NH⁷⁺ at a bond length of 2, 4dπ state: a lower bound for an excited state, by cutting at its nodes

An electron moves around two fixed nuclei on the z axis: A, of charge 7, at z = −1, and B, of charge 1, at z = 1. Its distances are a from A and b from B. In atomic units, without the constant Coulomb energy between A and B,
  H = −∇²/2 + V, with V = −7/a − 1/b.
Use the prolate spheroidal coordinates λ = (a + b)/2 and μ = (a − b)/2, and let p = λ² − μ², so that λ ≥ 1, −1 ≤ μ ≤ 1 and V = 6μ/p − 8λ/p. The eigenfunctions with angular momentum 1 about the axis can be taken to be (x + iy) times a function of λ times a function of μ. E is the energy of the one with one node in λ and one node in μ, named here by its united-atom limit. Numerically, E ≈ −1.89289 (computed). The task is to prove E ≥ −1.895 without a basis set.

With the factor x + iy taken out, 2p(H + 1.895) acts as the sum of
  L = −(λ² − 1)∂²/∂λ² − 4λ∂/∂λ + 3.79λ² − 16λ and
  M = −(1 − μ²)∂²/∂μ² + 4μ∂/∂μ + 12μ − 3.79μ².
Let F be L's eigenvalue with one node, and G be M's with one node. If −1.895 is replaced by a higher energy, F + G falls, because p > 0, and it vanishes at E. So the claim is that F + G ≥ 0. Numerically F ≈ −2.5060 and G ≈ 2.5268, so the two lower bounds can afford to lose 0.0208 between them.

To bound an eigenvalue with n nodes, cut the range at any n points. Vanishing there is n conditions, so by the min–max principle the eigenvalue is at least the lowest of the pieces' own lowest eigenvalues, for functions that vanish at the cuts. Nothing is lost if the cuts are at the true nodes. By Barta's inequality, a piece's lowest eigenvalue is at least the infimum of w = Lφ/φ, or Mφ/φ, for any smooth φ that is positive inside it. Take φ to be exp(−S) times a factor that vanishes at the cuts, with separate coefficients in S on each piece. Each round works on one variable, and first tries moving its cuts, if any are free to move. If there are none, or that wins back too little of the loss, it adds a term instead. The terms to try are drawn at random from a short list, with some constants sized from the computed mean of λ on its outermost piece. They are judged by the total over the pieces, since moving the cuts can share out a gain. Optimized values are only computed. The losses come from the printed numbers, as does the final percentage, which is rounded up.

A hydrogen-like 4d orbital with this energy has its radial node at r ≈ 1.54. At that distance from the axis in the midplane, λ = √(1 + r²), so first cut at λ = 1.8.
On 1 ≤ λ ≤ 1.8, with φ = (1.8 − λ) exp(−αλ),
  w = −α²(λ² − 1) + (4α − 16)λ + 3.79λ² − 2α(λ² − 1)/(1.8 − λ) + 4λ/(1.8 − λ).
The best choice is α ≈ 1.46, for which inf w ≈ −1.91.
On λ ≥ 1.8, with φ = (λ − 1.8) exp(−αλ),
  w = −α²(λ² − 1) + (4α − 16)λ + 3.79λ² + 2α(λ² − 1)/(λ − 1.8) − 4λ/(λ − 1.8).
The best choice is α ≈ 1.65, for which inf w ≈ −3.88.

First cut μ at the node of the united atom's spherical harmonic, μ = 0.
On −1 ≤ μ ≤ 0, with φ = −μ exp(−αμ),
  w = 2α(1 − μ²)/μ + 4 − α²(1 − μ²) + (12 − 4α)μ − 3.79μ².
The best choice is α ≈ 0.000, for which inf w ≈ −11.8.
On 0 ≤ μ ≤ 1, with φ = μ exp(−αμ),
  w = 2α(1 − μ²)/μ + 4 − α²(1 − μ²) + (12 − 4α)μ − 3.79μ².
The best choice is α ≈ 0.619, for which inf w ≈ 9.4.

Round 1. The bounds lose 1.4 on F and 14 on G, so work on G. The lowest piece is −1 ≤ μ ≤ 0. A piece's level rises as it shrinks, so adjust the cut numerically, towards equal bounds. Rounded, the new cut is at μ = −0.6152, and inf w on the pieces is 2.5063 and 2.5087.

Round 2. The bounds lose 1.4 on F and 0.021 on G, so work on F. The lowest piece is λ ≥ 1.8. A piece's level rises as it shrinks, so adjust the cut numerically, towards equal bounds. Rounded, the new cut is at λ = 1.885, and inf w on the pieces is −2.96 and −2.96.

Round 3. The bounds lose 0.45 on F and 0.021 on G, so work on F. An attempt to move the cut gains little. The piece whose bound is furthest below its own computed level is λ ≥ 1.885, where the best S is about 1.63λ, for which w is 3.71, −2.39, −2.73, 7.04 and 66.28 at λ = 2, 2.5, 3.4, 5.8 and 10.6. Try another term in S:
  term | inf w on each piece
  1/(1 + λ) | −2.737, −2.291
  λ² | −2.778, −2.958
  1/λ | −2.778, −2.437
  ln(5 + λ) | −2.763, −2.644
  ln(1 + λ) | −2.739, −2.333
On the unbounded piece, λ² or λ³ would send w to −∞, so neither is ever used there, and the last entry in such a row is just the old bound.
Keep 1/(1 + λ), which has the highest total, so that S = αλ + β/(1 + λ).

Round 4. The bounds lose 0.23 on F and 0.021 on G, so work on F. The lowest piece is 1 ≤ λ ≤ 1.885. A piece's level rises as it shrinks, so adjust the cut numerically, towards equal bounds. Rounded, the new cut is at λ = 1.869, and inf w on the pieces is −2.557 and −2.554.

Round 5. The bounds lose 0.051 on F and 0.021 on G, so work on F. An attempt to move the cut gains little. The piece whose bound is furthest below its own computed level is λ ≥ 1.869, where the best S is about 1.78724λ + 2.37/(1 + λ), for which w is −2.360, −2.435, −2.544, 0.024 and 23.167 at λ = 2, 2.4, 3.4, 5.8 and 10.6. Try another term in S:
  term | inf w on each piece
  1/(5 + λ) | −2.546, −2.459
  λ³ | −2.548, −2.554
  1/λ | −2.547, −2.471
  ln(1 + λ) | −2.546, −2.459
  ln(λ) | −2.548, −2.495
Keep ln(1 + λ), whose unrounded total is as high as any, so that S = αλ + β/(1 + λ) + γ ln(1 + λ).

Round 6. The bounds lose 0.040 on F and 0.021 on G, so work on F. The lowest piece is 1 ≤ λ ≤ 1.869. A piece's level rises as it shrinks, so adjust the cut numerically, towards equal bounds. Rounded, the new cut is at λ = 1.86553, and inf w on the pieces is −2.5062 and −2.5061.

Round 7. The bounds lose 0.0002 on F and 0.021 on G, so work on G. An attempt to move the cut gains little. The piece whose bound is furthest below its own computed level is −0.6152 ≤ μ ≤ 1, where the best S is about 1.99μ, for which w is 2.613, 2.514, 2.523, 2.572 and 2.689 at μ = −0.5, −0.2, 0.2, 0.5 and 0.9. Try another term in S:
  term | inf w on each piece
  1/(2 + μ) | 2.5083, 2.5190
  ln(1 + μ²) | 2.5075, 2.5278
  ln(2 − μ) | 2.5087, 2.5301
Keep ln(2 − μ), which has the highest total, so that S = αμ + β ln(2 − μ).

Round 8. The bounds lose 0.0002 on F and 0.018 on G, so work on G. The lowest piece is −1 ≤ μ ≤ −0.6152. A piece's level rises as it shrinks, so adjust the cut numerically, towards equal bounds. Rounded, the new cut is at μ = −0.61558, and inf w on the pieces is 2.5254 and 2.5253.

The bounds are now about −2.5062 and 2.5253, whose sum is safely positive. So it is enough to prove F ≥ −2.516 and G ≥ 2.516. On each piece, try subsets of the terms, and keep the fewest that leave room for rounding. Round their coefficients one at a time, optimizing the rest again. With these rounded coefficients, each piece's inequality is one for a polynomial on an interval, and is proved by Bernstein subdivision:
  1 ≤ λ ≤ 1.86553: φ = (1.86553 − λ) exp(−S) with S = 1.93λ + 0.64/(1 + λ) − ln(1 + λ) gives w ≥ −2.516
  λ ≥ 1.86553: φ = (λ − 1.86553) exp(−S) with S = 1.9436λ + 0.54/(1 + λ) − 1.07 ln(1 + λ) gives w ≥ −2.516
  −1 ≤ μ ≤ −0.61558: φ = (−0.61558 − μ) exp(−S) with S = 1.98μ gives w ≥ 2.516
  −0.61558 ≤ μ ≤ 1: φ = (0.61558 + μ) exp(−S) with S = 1.95μ − 0.09 ln(2 − μ) gives w ≥ 2.516
Hence F + G ≥ 0, and E ≥ −1.895, which is within 0.12% of the computed E.